The magnetization curve of the spin-½ Heisenberg strip of corner-sharing triangles with pendant spins

Each cell n ∈ ℤ has spins aₙ, bₙ and cₙ of length ½ (ħ = 1), and

H = H₀ − h Sᶻ_total, with H₀ = Σₙ [aₙ·bₙ + bₙ·aₙ₊₁ + aₙ·aₙ₊₁ + 0.5 bₙ·cₙ].

Bound M, the ground state's Sᶻ per cell, for h ≥ 0.

Bounds on energies, M and h are rounded outwards (lower ones down, upper ones up). Widths come from the printed bounds.

Let e(h) be the ground-state energy per cell. At h = 2, the translates of

K = a₁·b₁ + b₁·a₂ + a₁·a₂ + 0.5 b₁·c₁ − aᶻ₁ − aᶻ₂ − 2 bᶻ₁ − 2 cᶻ₁

add up to H. The sectors of K begin at 3.875 for total Sᶻ = −2 (1 state), 0.332 for −1 (4), −1.452 for 0 (6), −2.625 for 1 (4) and −2.125 for 2 (1). So e(2) ≥ −2.625.

Below, L ≤ e comes in the same way from clusters of up to ten spins, with the best added operator that cancels between translates. These are separate certificates, which are not printed, and L(2) = −2.441 improves on the bound from K. A matrix-product state with ⟨H₀⟩ ≤ ε and magnetization m (both rounded safely) gives e ≤ U = ε − hm, rounded up. Reversing all spins shows that M ≥ 0 for h > 0. A ground state at h is a trial state at h′, so (h′ − h)M ≤ U(h) − L(h′), and the best h′ on each side gives the last column. A cluster certificate proves M = 1.5 for h > 3.001.

h | ε | m | U | L | proved M
0 | −0.9367 | 0 | −0.9367 | −0.958 | within ±0.17
0.25 | −0.8975 | 0.2865 | −0.9691 | −0.9773 | 0.04 to 0.47
0.5 | −0.8325 | 0.5 | −1.0825 | −1.0856 | 0.42 to 0.56
0.75 | −0.7328 | 0.6433 | −1.2152 | −1.2224 | 0.51 to 0.83
1 | −0.4001 | 1 | −1.4001 | −1.422 | 0.71 to 1.05
1.25 | −0.4001 | 1 | −1.6501 | −1.672 | 0.91 to 1.06
1.5 | −0.4001 | 1 | −1.9001 | −1.924 | 0.95 to 1.09
1.75 | −0.4001 | 1 | −2.1501 | −2.181 | 0.97 to 1.13
2 | −0.2541 | 1.0797 | −2.4135 | −2.441 | 0.99 to 1.19
2.25 | −0.1405 | 1.1332 | −2.6902 | −2.714 | 1.02 to 1.25
2.5 | 0.0043 | 1.194 | −2.9807 | −3.004 | 1.07 to 1.29
2.75 | 0.2159 | 1.2744 | −3.2887 | −3.313 | 1.14 to 1.35
3 | 0.87501 | 1.5 | −3.62499 | −3.62501 | 1.24 to 1.5
3.25 | 0.875 | 1.5 | −4 | −4 | 1.5

The trial states stay at m ≈ 1 (2/3 of saturation) from h = 1 to 1.75, but with U − L up to 0.0309 there, M is held only loosely. The trial state at h = 1 has, averaged over n, ⟨aᶻₙ⟩ = 0.074, ⟨bᶻₙ⟩ = 0.427, ⟨cᶻₙ⟩ = 0.499, ⟨aₙ·bₙ⟩ = −0.086, ⟨bₙ·aₙ₊₁⟩ = −0.086, ⟨aₙ·aₙ₊₁⟩ = −0.331 and ⟨bₙ·cₙ⟩ = 0.205.

At h = 1.5, the rows 1 and 2 give (−1.422 + 1.9001)/0.5 ≤ M ≤ (−1.9001 + 2.441)/0.5. That interval depends on the cluster (a run of sites in the order a₁, b₁, c₁, a₂, …) as follows.

best of up to three clusters of each length, by the sum of both L | L(1) | L(2) | M(1.5) | width, as a part of saturation | time
a₁…a₂ | −1.62501 | −2.625 | 0.55 to 1.45 | 60% | 0.08 s
a₁…b₂ | −1.62501 | −2.62501 | 0.55 to 1.45 | 60% | 0.1 s
a₁…c₂ | −1.62501 | −2.62501 | 0.55 to 1.45 | 60% | 0.2 s
a₁…a₃ | −1.46 | −2.472 | 0.88 to 1.15 | 18% | 0.3 s
a₁…b₃ | −1.437 | −2.466 | 0.92 to 1.14 | 15% | 0.6 s
c₁…b₄ | −1.437 | −2.466 | 0.92 to 1.14 | 15% | 2 s
first table (up to 10 spins) | −1.422 | −2.441 | 0.95 to 1.09 | 9.3% | 10 s

The rounded table can't prove an exactly flat plateau, but it limits how wide one can be. A state of magnetization M has ⟨H₀⟩ ≥ L + hM for every row of the first table. To be a ground state it must lie at or below every trial energy, which is possible only between the fields listed here for chosen values of M.

M | ⟨H₀⟩ ≥ | lowest h | highest h
0 | −0.958 | 0 | (−0.8975 + 0.958)/0.2865 ≤ 0.22
1/2 | −0.8356 | (−0.8356 + 0.8975)/(0.5 − 0.2865) ≥ 0.28 | (−0.7328 + 0.8356)/(0.6433 − 0.5) ≤ 0.72
1 | −0.422 | (−0.422 + 0.7328)/(1 − 0.6433) ≥ 0.87 | (−0.2541 + 0.422)/(1.0797 − 1) ≤ 2.11